Bazley's bounds for two anyons with statistics parameter 1/4 in a trap, with dipolar repulsion

Two anyons in a plane gain the phase exp(iπα), α = 1/4, on exchange, and their wavefunction vanishes at contact. They have H = ½(p₁² + p₂² + r₁² + r₂²) + V in oscillator units, with V = 20/r³ at distance r. E is the lowest level with relative angular momentum −2 + α and an unexcited centre of mass.

Bounds are rounded outwards (lower ones down, upper ones up). Gaps and other percentages come from the printed numbers.

Write the state as f(r) times the free r^(7/4) exp(−r²/4). On f, H = 15/4 + K + V, and means ⟨…⟩ have the weight r^(9/2) exp(−r²/2). Here Krᵏ = k rᵏ − k(k + 7/2) rᵏ⁻², so Kr² = −11 + 2r². ⟨Krᵏ⟩ = 0 and ⟨r⟩ = μ = √2 Γ(13/4)/Γ(11/4) ≈ 2.241535 give ⟨r⁻³⟩ = (4/45)μ, ⟨r⁻¹⟩ = (2/9)μ, ⟨r²⟩ = 11/2, ⟨r³⟩ = (13/2)μ, ⟨r⁴⟩ = 165/4, ⟨r⁵⟩ = (221/4)μ and ⟨r⁷⟩ = (4641/8)μ.

K has eigenfunctions f₀ = 1 and f₁ = 1 − (2/11)r², at 0 and 2, and ⟨f₁²⟩ = ⟨1 − (4/11)r² + (4/121)r⁴⟩ = 1 − 2 + 15/11 = 4/11. If P projects on the first n, Schwarz's inequality gives Bazley's V ≥ P(PV⁻¹P)⁻¹P. K plus this smaller operator is an n × n matrix with all other levels untouched, so its levels are lower bounds. V⁻¹ = r³/20 needs
⟨f₀|r³|f₀⟩ = ⟨r³⟩ = (13/2)μ
⟨f₀|r³|f₁⟩ = ⟨r³ − (2/11)r⁵⟩ = (13/2)μ − (221/22)μ = −(39/11)μ
⟨f₁|r³|f₁⟩ = ⟨r³ − (4/11)r⁵ + (4/121)r⁷⟩ = (13/2)μ − (221/11)μ + (4641/242)μ = (676/121)μ.
Normalized, V⁻¹ ≈ [[0.7285, −0.6590], [−0.6590, 1.722]], which is inverted before rounding.
n = 1 gives the level 20/((13/2)μ) ≈ 1.373 < 2, so E − 15/4 ≥ 1.372.
For n = 2, inverting and adding K gives [[2.099, 0.803], [0.803, 2.888]], with lowest eigenvalue 2.4935 − √(0.3945² + 0.803²) ≈ 1.599 < 4, so E − 15/4 ≥ 1.598.

From above, ⟨1/r³ − (2/11)/r⟩ = (4/45)μ − (4/99)μ = (8/165)μ and ⟨1/r³ − (4/11)/r + (4/121)r⟩ = (4/45)μ − (8/99)μ + (4/121)μ = (224/5445)μ give the Ritz matrix [[3.985, 3.605], [3.605, 7.072]], with lowest eigenvalue 5.5285 − √(1.5435² + 3.605²) ≈ 1.607. Here are the bounds on E − 15/4, with gaps relative to V's shift of this level, about 1.60.
n | lower | upper | gap
1 | 1.372 | 3.985 | 163%
2 | 1.5988 | 1.6073 | 0.53%
4 | 1.6037 | 1.6066 | 0.18%
8 | 1.60419 | 1.60493 | 0.046%
16 | 1.604537 | 1.604595 | 0.0036%
32 | 1.60457620 | 1.60457718 | 6.1×10⁻⁵%
The last step divides the gap by 0.0036/(6.1×10⁻⁵) ≈ 59, and 89% of the rest is the lower bound's, measured from the middle of the final enclosure. Inner projections and Rayleigh–Ritz on 16 powers of r, odd ones included (80 ms), give 1.604577068 ≤ E − 15/4 ≤ 1.604577082. Altogether 5.354577068 ≤ E ≤ 5.354577082.